Building Bazley's bound for ¹A₁, ³A₁ and ³E in HeH₄⁴⁺ (trigonal bipyramid, R = 2 bohr)

Two electrons move in the continuum around fixed nuclei: He and H(1) are the poles of a trigonal bipyramid with every edge R, and H(2), H(3) and H(4) go round its equator, where R = 2. In atomic units Ĥ = h₁ + h₂ + 1/r₁₂, with h = −∇²/2 − 2/r_He − 1/r_H(1) − 1/r_H(2) − 1/r_H(3) − 1/r_H(4). Energies omit the nuclear repulsion, 6·1/2 + 3·2/2 + 2/3.266 ≈ 6.612. The point group is C3v, with He at (0, 0, 1.36), H(1) at (0, 0, −1.91) and H(2) at (1.15, 0, −0.27) and the others placed by symmetry. In each of the sectors ¹A₁ (totally symmetric), ³A₁ and ³E (transforming like x), the levels are E₀ ≤ E₁ ≤ …, with each multiplet counted once. Which configurations carry the lower bound on E₀?

Bounds are rounded outwards (lower ones down, upper ones up). Gaps and percentages come from the printed numbers.

The states of h below −0.93 are counted by the eigenvalues above 1 of its Birman–Schwinger kernel. Expanding that in 1925 Sturmians, with a bound on the rest, shows that eigenvalue number 27 is at most 0.977, so there are only 26: 9×a₁ + 8×e + a₂. Gaussian orbitals |i⟩ approximate those, and 3×a₁ + 2×e more, marked °, allow for correlation. Bounds on their residuals prove h ≥ Σ eᵢ|i⟩⟨i| − 0.93(1 − P), where P projects on all 33. These are the main ones used below, with their radius about the centre of charge, their mean inverse distance from each kind of centre (which shows where they sit) and their e:

orbital | √⟨r²⟩ | ⟨1/r_He⟩ | ⟨1/r_H(1)⟩ | ⟨1/r_H(2)⟩ | e
1a₁ | 1.42 | 1.76 | 0.35 | 0.58 | −3.910
2a₁ | 1.50 | 0.82 | 0.65 | 0.74 | −3.131
1e | 1.68 | 0.54 | 0.45 | 0.75 | −2.548
3a₁ | 2.06 | 0.52 | 1.09 | 0.55 | −2.247
4a₁ | 2.6 | 0.54 | 0.33 | 0.44 | −1.798
2e | 2.3 | 0.59 | 0.39 | 0.49 | −1.754
3e | 2.4 | 0.40 | 0.40 | 0.50 | −1.610
5a₁ | 3.1 | 0.49 | 0.36 | 0.38 | −1.487
4e | 3.3 | 0.34 | 0.33 | 0.40 | −1.347
6a₁ | 2.6 | 0.55 | 0.56 | 0.45 | −1.340
10a₁° | 2.8 | 0.80 | 0.48 | 0.47 | −0.833
12a₁° | 3.2 | 0.83 | 0.39 | 0.52 | −0.479

Without repulsion a configuration has its bare energy, the sum of its e. A state with an electron outside P is only known to lie above −3.910 − 0.93 = −4.840, a ceiling on every bound from these orbitals. Bazley's projection restores part of the repulsion: by Cauchy–Schwarz, 1/r₁₂ is at least the operator that is (Q r₁₂ Q)⁻¹ on a set Q of configurations and 0 elsewhere, so that replacement lowers every level. A bound is set either by an eigenvalue of the matrix inside Q or by something left outside. Q starts from the lowest configuration. Each later step adds the lowest one outside if that holds the bound down, and otherwise the one that gains most at that step. The first few give a certificate: with their bare energies D on a diagonal and a rounded matrix M ≥ Q r₁₂ Q, completing squares in D + M⁻¹ − x leaves as many negative ones as there are eigenvalues below x. That is done with the exact M⁻¹ and shown rounded, without terms under 0.0005, and rounding M and x can leave it a little below the table's row for the same configurations. The conclusions use each table's last row, and not these short certificates.

¹A₁ has 12·13/2 (a₁⊗a₁) + 10·11/2 (e⊗e) + 1·2/2 (a₂⊗a₂) = 134 configurations. From above, 128 correlated Gaussians give −6.9228, which leaves 0.8972 to recover from bare (1a₁)².

added to Q | its bare energy | bound set by | E₀ ≥ | recovered
(1a₁)² | −3.910 − 3.910 = −7.820 | 1a₁ 2a₁ | −7.041 | 86.8%
1a₁ 2a₁ | −3.910 − 3.131 = −7.041 | Q's matrix | −7.033 | 87.7%
1a₁ 4a₁ | −3.910 − 1.798 = −5.708 | Q's matrix | −7.019 | 89.3%
(2a₁)² | −3.131 − 3.131 = −6.262 | Q's matrix | −7.010 | 90.3%
(1e)² | −2.548 − 2.548 = −5.096 | Q's matrix | −7.005 | 90.8%
1a₁ 5a₁ | −3.910 − 1.487 = −5.397 | Q's matrix | −7.002 | 91.2%
1a₁ 10a₁° | −3.910 − 0.833 = −4.743 | Q's matrix | −6.998 | 91.6%
all 134 |  | Q's matrix | −6.962 | 95.6%

For the first three, with x = −7.02:

rows of M | rows of M⁻¹, to four decimals | diagonal of D + M⁻¹ − x
1.269  −0.378  −0.271 | 0.8572  0.1731  0.0823 | 0.0572
−0.378  1.790  0.172 | 0.1731  0.5974  −0.0227 | 0.5764
−0.271  0.172  2.461 | 0.0823  −0.0227  0.4170 | 1.7290

The quadratic form is about 1.729(v₃ + 0.048v₁ − 0.013v₂)² + 0.576(v₂ + 0.302v₁)² + 0.0006v₁². Outside Q nothing is below (2a₁)² at −6.262, so E₀ ≥ −7.02, against the table's −7.019.

³A₁ has 12·11/2 (a₁⊗a₁) + 10·9/2 (e⊗e) = 111 configurations. From above, 128 correlated Gaussians give −6.5522, which leaves 0.4888 to recover from bare 1a₁ 2a₁.

added to Q | its bare energy | bound set by | E₀ ≥ | recovered
1a₁ 2a₁ | −3.910 − 3.131 = −7.041 | Q's matrix | −6.594 | 91.4%
1a₁ 3a₁ | −3.910 − 2.247 = −6.157 | Q's matrix | −6.587 | 92.9%
2a₁ 3a₁ | −3.131 − 2.247 = −5.378 | Q's matrix | −6.582 | 93.9%
2a₁ 4a₁ | −3.131 − 1.798 = −4.929 | Q's matrix | −6.579 | 94.5%
1e 2e | −2.548 − 1.754 = −4.302 | Q's matrix | −6.577 | 94.9%
2a₁ 6a₁ | −3.131 − 1.340 = −4.471 | Q's matrix | −6.576 | 95.1%
1a₁ 5a₁ | −3.910 − 1.487 = −5.397 | Q's matrix | −6.574 | 95.5%
all 111 |  | Q's matrix | −6.561 | 98.2%

For the first three, with x = −6.584:

rows of M | rows of M⁻¹, to four decimals | diagonal of D + M⁻¹ − x
2.24  −0.42  0.30 | 0.4650  0.0656  −0.0468 | 0.0080
−0.42  2.75  −0.32 | 0.0656  0.3783  0.0401 | 0.8053
0.30  −0.32  2.53 | −0.0468  0.0401  0.4059 | 1.6119

The quadratic form is about 1.612(v₃ − 0.029v₁ + 0.025v₂)² + 0.804(v₂ + 0.083v₁)² + 0.0011v₁². Outside Q nothing is below 1a₁ 4a₁ at −5.708, so E₀ ≥ −6.584, against the table's −6.582.

³E has 12·10 (a₁⊗e) + 10·9/2 (e⊗e) + 10·1 (e⊗a₂) = 175 configurations. From above, 128 correlated Gaussians give −5.9589, which leaves 0.4991 to recover from bare 1a₁ 1e.

added to Q | its bare energy | bound set by | E₀ ≥ | recovered
1a₁ 1e | −3.910 − 2.548 = −6.458 | Q's matrix | −6.002 | 91.4%
1a₁ 4e | −3.910 − 1.347 = −5.257 | Q's matrix | −5.997 | 92.4%
1e 4a₁ | −2.548 − 1.798 = −4.346 | Q's matrix | −5.991 | 93.6%
2a₁ 2e | −3.131 − 1.754 = −4.885 | Q's matrix | −5.988 | 94.2%
1a₁ 2e | −3.910 − 1.754 = −5.664 | Q's matrix | −5.986 | 94.6%
1e 3e | −2.548 − 1.610 = −4.158 | Q's matrix | −5.985 | 94.8%
1e 12a₁° | −2.548 − 0.479 = −3.027 | Q's matrix | −5.984 | 95.0%
all 175 |  | Q's matrix | −5.973 | 97.2%

For the first three, with x = −5.994:

rows of M | rows of M⁻¹, to four decimals | diagonal of D + M⁻¹ − x
2.20  −0.36  −0.31 | 0.4687  0.0472  0.0459 | 0.0047
−0.36  3.46  0.12 | 0.0472  0.2942  −0.0068 | 1.0312
−0.31  0.12  3.04 | 0.0459  −0.0068  0.3339 | 1.9819

The quadratic form is about 1.982(v₃ + 0.023v₁ − 0.003v₂)² + 1.031(v₂ + 0.046v₁)² + 0.0015v₁². Outside Q nothing is below 2a₁ 1e at −5.679, so E₀ ≥ −5.994, against the table's −5.991.

Taking out of the full Q every configuration with an orbital of one symmetry lowers the bounds by:

orbitals | ¹A₁ | ³A₁ | ³E
a₁ | 0.858 (to bare (1a₁)²) | 0.480 (to bare 1a₁ 2a₁) | 0.485 (to bare 1a₁ 1e)
e | 0.016 | 0.003 | 0.485 (to bare 1a₁ 1e)
a₂ | under 0.001 | unused | under 0.001

The full bounds took 50 s. In the vector that attains each (uncertified), the slack comes from the projected repulsion and from replacing h by e. Those two parts reach from the unrounded bound up to that vector's own true energy, and so need not add up to the gap to the Gaussians' upper bound. That gap is also given relative to the ionization energy (the ion's ground energy, from a separate trial function, less this level's upper bound: −3.908 + 6.922 = 3.014 for ¹A₁, −3.908 + 6.552 = 2.644 for ³A₁, −3.908 + 5.958 = 2.050 for ³E).

sector | leading weights | true − projected repulsion | ⟨h₁ + h₂⟩ − bare | gap
¹A₁ | (1a₁)² 0.873, 1a₁ 2a₁ 0.109, (2a₁)² 0.0078 | 0.7826 − 0.7373 = 0.0453 | 0.0041 | 0.0392 (1.3%)
³A₁ | 1a₁ 2a₁ 0.986, 1a₁ 3a₁ 0.0097, 2a₁ 3a₁ 0.0013 | 0.4702 − 0.4643 = 0.0059 | 0.0032 | 0.0088 (0.33%)
³E | 1a₁ 1e 0.988, 1a₁ 2e 0.0050, 1a₁ 4e 0.0024 | 0.4856 − 0.4722 = 0.0134 | 0.0026 | 0.0141 (0.69%)